The magnetization curve of the spin-(½, 1) XXZ two-leg ladder with biquadratic exchange

Each cell n ∈ ℤ has spins aₙ and bₙ of lengths ½ and 1 (ħ = 1), and

H = H₀ − h Sᶻ_total, with H₀ = Σₙ [aˣₙaˣₙ₊₁ + aʸₙaʸₙ₊₁ + bˣₙbˣₙ₊₁ + bʸₙbʸₙ₊₁ − 0.5 (aᶻₙaᶻₙ₊₁ + bᶻₙbᶻₙ₊₁) + 2 (aˣₙbˣₙ + aʸₙbʸₙ) − aᶻₙbᶻₙ + 0.5 (bₙ·bₙ₊₁)²].

Bound M, the ground state's Sᶻ per cell, for h ≥ 0.

Bounds on energies, M and h are rounded outwards (lower ones down, upper ones up). Widths come from the printed bounds.

Let e(h) be the ground-state energy per cell. At h = 1, the translates of

K = aˣ₁aˣ₂ + aʸ₁aʸ₂ + bˣ₁bˣ₂ + bʸ₁bʸ₂ − 0.5 aᶻ₁aᶻ₂ − 0.5 bᶻ₁bᶻ₂ + aˣ₁bˣ₁ + aʸ₁bʸ₁ + aˣ₂bˣ₂ + aʸ₂bʸ₂ − 0.5 aᶻ₁bᶻ₁ − 0.5 aᶻ₂bᶻ₂ + 0.5 (b₁·b₂)² − 0.5 aᶻ₁ − 0.5 aᶻ₂ − 0.5 bᶻ₁ − 0.5 bᶻ₂

add up to H. The lowest sectors of K begin at −1.375 for total Sᶻ = 0 (10 states), −2.015 for 1 (8), −2.375 for 2 (4) and −2.125 for 3 (1). So e(1) ≥ −2.375.

Below, L ≤ e comes in the same way from clusters of up to nine spins, with optimized weights. These are separate certificates, which are not printed, and L(1) = −2.247 improves on the bound from K. A matrix-product state with ⟨H₀⟩ ≤ ε and magnetization m (both rounded safely) gives e ≤ U = ε − hm, rounded up. Reversing all spins shows that M ≥ 0 for h > 0. A ground state at h is a trial state at h′, so (h′ − h)M ≤ U(h) − L(h′), and the best h′ on each side gives the last column. A cluster certificate proves M = 1.5 for h > 1.501.

h | ε | m | U | L | proved M
0 | −1.3548 | 0.4187 | −1.3548 | −1.376 | within ±0.71
0.2 | −1.3336 | 0.6827 | −1.4701 | −1.496 | 0.47 to 0.89
0.4 | −1.2896 | 0.8314 | −1.6221 | −1.654 | 0.63 to 1.02
0.6 | −1.2281 | 0.9549 | −1.801 | −1.826 | 0.76 to 1.12
0.8 | −1.1516 | 1.0645 | −2.0032 | −2.033 | 0.88 to 1.22
1 | −1.0609 | 1.1654 | −2.2263 | −2.247 | 1.00 to 1.31
1.2 | −0.9522 | 1.2642 | −2.4692 | −2.49 | 1.11 to 1.39
1.4 | −0.8036 | 1.378 | −2.7328 | −2.747 | 1.21 to 1.47
1.6 | −0.625 | 1.5 | −3.025 | −3.025 | 1.5

The trial magnetization rises at every step of this grid until it saturates.

At h = 0.8, the rows 0.6 and 1 give (−1.826 + 2.0032)/0.2 ≤ M ≤ (−2.0032 + 2.247)/0.2. That interval depends on the cluster (a run of sites in the order a₁, b₁, a₂, …) as follows.

best of up to three clusters of each length, by the sum of both L | L(0.6) | L(1) | M(0.8) | width, as a part of saturation | time
a₁…b₂ | −1.97501 | −2.375 | 0.14 to 1.5 | 91% | 0.06 s
b₁…b₃ | −1.869 | −2.314 | 0.67 to 1.5 | 55% | 0.2 s
a₁…b₃ | −1.862 | −2.292 | 0.70 to 1.45 | 50% | 0.1 s
b₁…b₄ | −1.851 | −2.262 | 0.76 to 1.30 | 36% | 0.4 s
a₁…b₄ | −1.839 | −2.252 | 0.82 to 1.25 | 29% | 0.5 s
first table (up to 9 spins) | −1.826 | −2.247 | 0.88 to 1.22 | 23% | 4 s

The rounded table can't prove an exactly flat plateau, but it limits how wide one can be. A state of magnetization M has ⟨H₀⟩ ≥ L + hM for every row of the first table. To be a ground state it must lie at or below every trial energy, which is possible only between the fields listed here for chosen values of M.

M | ⟨H₀⟩ ≥ | lowest h | highest h
0 | −1.376 | 0 | (−1.3548 + 1.376)/0.4187 ≤ 0.06
1/2 | −1.376 | 0 | (−1.3336 + 1.376)/(0.6827 − 0.5) ≤ 0.24
1 | −1.226 | (−1.226 + 1.2896)/(1 − 0.8314) ≥ 0.37 | (−1.0609 + 1.226)/(1.1654 − 1) ≤ 1.00